Classical Heisenberg spins on the stretched triangular lattice, with J₁, J₂, J₃, J₄ and J₆

The infinite stretched triangular lattice consists of the integer points (x, y) with x + y even, with metric R² = x² + 5y². Each site has a classical unit vector S in three dimensions, and H = Σ J Sᵢ·Sⱼ, counting each pair once, with couplings labelled by symmetry class.

class | R² | example | pairs per site
1 | 4 | (0,0) to (2,0) | 1
2 | 6 | (0,0) to (1,1) | 2
3 | 14 | (0,0) to (3,1) | 2
4 | 16 | (0,0) to (4,0) | 1
6 | 24 | (0,0) to (2,2) | 2

Bound the ground-state energy per site, E₀, for (J₁, J₂, J₃, J₄, J₆) = (10, −4, 10, 6, 9), (−20, −13, 3, −5, −3), (−20, 9, 5, 3, 3) and (−6, 1, 1, 1, 1).

Decimal bounds are rounded outwards (lower ones down, upper ones up). The field that saturates the spins is rounded up, and gaps come from the printed bounds.

The Luttinger–Tisza method relaxes |S| = 1 on every site to ⟨|S|²⟩ = 1 on average. The energy is then a quadratic form in Fourier modes, so E₀ ≥ min λ(k), where λ is Λ = ½ Σ J e^(ik·r), summed over the separations r. Here k·r = ux + vy.
Λ = J₁ cos 2u + 2J₂ cos u cos v + 2J₃ cos 3u cos v + J₄ cos 4u + 2J₆ cos 2u cos 2v

Symmetric points of the zone give:
k₁ = (0°, 0°): J₁ + 2J₂ + 2J₃ + J₄ + 2J₆
k₂ = (90°, 90°): J₄ + 2J₆ − J₁
k₃ = (0°, 180°): J₁ − 2J₂ − 2J₃ + J₄ + 2J₆

For (10, −4, 10, 6, 9), in terms of each class's mean C = ⟨Sᵢ·Sⱼ⟩, the energy per site is E = 10C₁ − 8C₂ + 20C₃ + 6C₄ + 18C₆ ≥ −62. A squared sum of the spins a, b, c, … of a cluster is never negative, and averaging it over the cluster's symmetry images constrains these means. Brackets give the classes of its pairs. Elaborate squares can do better than simple ones, but are listed only where they match the best bound from λ.
On the triangle a (−2,0), b (0,0), c (1,1) [ab in class 1; bc in 2; ac in 3], ⟨|2a + b + c|²⟩ = 6 + 4C₁ + 2C₂ + 4C₃, so L₁ = 3 + 2C₁ + C₂ + 2C₃ ≥ 0.
On the triangle a (0,0), b (2,0), c (1,1) [ab in 1; ac, bc in 2], L₂ = ⟨|a + b − c|²⟩ = 3 + 2C₁ − 4C₂ ≥ 0.
On (−2,0), (2,0), (0,2) [ab in 4; ac, bc in 6], L₃ = ⟨|a + b + c|²⟩ = 3 + 2C₄ + 4C₆ ≥ 0.
On (1,−1), (0,0), (3,1) [ab in 2; bc in 3; ac in 6], ⟨|a + b + 2c|²⟩ = 6 + 2C₂ + 4C₃ + 4C₆, so L₄ = 3 + C₂ + 2C₃ + 2C₆ ≥ 0. So E + 217/5 = (9/5)L₁ + (16/5)L₂ + 3L₃ + 3L₄ + (52/5)(1 + C₃) ≥ 0.
In floating point, λ = 46, 14, 22 at the symmetric points. A numerical search suggests the line k = (q, 0). Along it, with t = cos q, λ = 48t⁴ + 80t³ + 8t² − 68t − 22, which is least at t = 0.4345. The least found is −41.7625, at k = (64.2°, 0°). A grid of N steps along each reciprocal period misses at most B(2π/N)²/8, where B sums bounds on Λ's second derivatives in those phases. With B = 224, the grids N = 8, 64, 8192 (refined only where needed, in interval arithmetic) have the least λ = −35.9706, −41.6721, −41.7625, and so prove E₀ ≥ −53.3, −41.95, −41.7626.
Coplanar spins at azimuth k·r on the site at r, with k = (64.2°, 0°), all at polar angle 90° (as whenever none is given), have C = (−0.621148, 0.435231, −0.975917, −0.228351, −0.621148) and E ≤ −41.7624. So −41.7626 ≤ E₀ ≤ −41.7624. Relative to the size of the upper bound, the gaps were 48% (bonds), 3.9% (squares) and 0.00048% (Luttinger–Tisza, all from the grid and rounding). The lower bound used only ⟨|S|²⟩ = 1, so it holds for every mode. The uniform mode has eigenvalue 46, so at magnetization M, E ≥ −41.7626 + 87.7626M², and a field h ≥ 175.53, which adds −hM, saturates the spins.

For (−20, −13, 3, −5, −3), E = −20C₁ − 26C₂ + 6C₃ − 5C₄ − 6C₆ ≥ −63.
On (0,0), (4,0), (1,1) [ac in 2; bc in 3; ab in 4], ⟨|2a − b − c|²⟩ = 6 − 4C₂ + 2C₃ − 4C₄, so L₅ = 3 − 2C₂ + C₃ − 2C₄ ≥ 0.
On (0,0), (1,1), (2,2) [ab, bc in 2; ac in 6], ⟨|2b − a − c|²⟩ = 6 − 8C₂ + 2C₆, so L₆ = 3 − 4C₂ + C₆ ≥ 0.
On the sites of L₄, ⟨|b + c − 2a|²⟩ = 6 − 4C₂ + 2C₃ − 4C₆, so L₇ = 3 − 2C₂ + C₃ − 2C₆ ≥ 0. So E + 51 = (5/2)L₅ + L₆ + (7/2)L₇ + 20(1 − C₁) + 10(1 − C₂) ≥ 0.
Here λ = −51, 9, −11 at the symmetric points. The least found is −51, at k₁.
Collinear spins with k = (0°, 0°) have C = (1, 1, 1, 1, 1) and E = −51. So E₀ = −51. The gaps were 24% (bonds) and 0 (squares).

For (−20, 9, 5, 3, 3), E = −20C₁ + 18C₂ + 10C₃ + 3C₄ + 6C₆ ≥ −57.
On (−2,0), (0,0), (2,0) [ab, bc in 1; ac in 4], ⟨|2b − a − c|²⟩ = 6 − 8C₁ + 2C₄, so L₈ = 3 − 4C₁ + C₄ ≥ 0.
On the sites of L₄, ⟨|a + 2b + c|²⟩ = 6 + 4C₂ + 4C₃ + 2C₆, so L₉ = 3 + 2C₂ + 2C₃ + C₆ ≥ 0.
On the sites of L₁, ⟨|2b + c − a|²⟩ = 6 − 4C₁ + 4C₂ − 2C₃, so L₁₀ = 3 − 2C₁ + 2C₂ − C₃ ≥ 0. So E + 39 = 3L₈ + 6L₉ + 2L₁₀ + 4(1 − C₁) + 2(1 + C₂) ≥ 0.
Here λ = 17, 29, −39 at the symmetric points. The least found is −39, at k₃.
Collinear spins with k = (0°, 180°) have C = (1, −1, −1, 1, 1) and E = −39. So E₀ = −39. The gaps were 46% (bonds) and 0 (squares).

For (−6, 1, 1, 1, 1), E = −6C₁ + 2C₂ + 2C₃ + C₄ + 2C₆ ≥ −13.
On the sites of L₄, L₁₁ = ⟨|a + b + c|²⟩ = 3 + 2C₂ + 2C₃ + 2C₆ ≥ 0. So E + 8 = L₈ + L₁₁ + 2(1 − C₁) ≥ 0.
Here λ = 1, 9, −7 at the symmetric points. A numerical search suggests the line k = (0, q). Along it, with t = cos q, λ = 4t² + 4t − 7, which is least at t = −1/2, where it is −8. The least found is −8, at k = (0°, 120°).
Coplanar spins with k = (0°, 120°) have C = (1, −1/2, −1/2, 1, −1/2) and E = −8. So E₀ = −8. The gaps were 63% (bonds) and 0 (squares).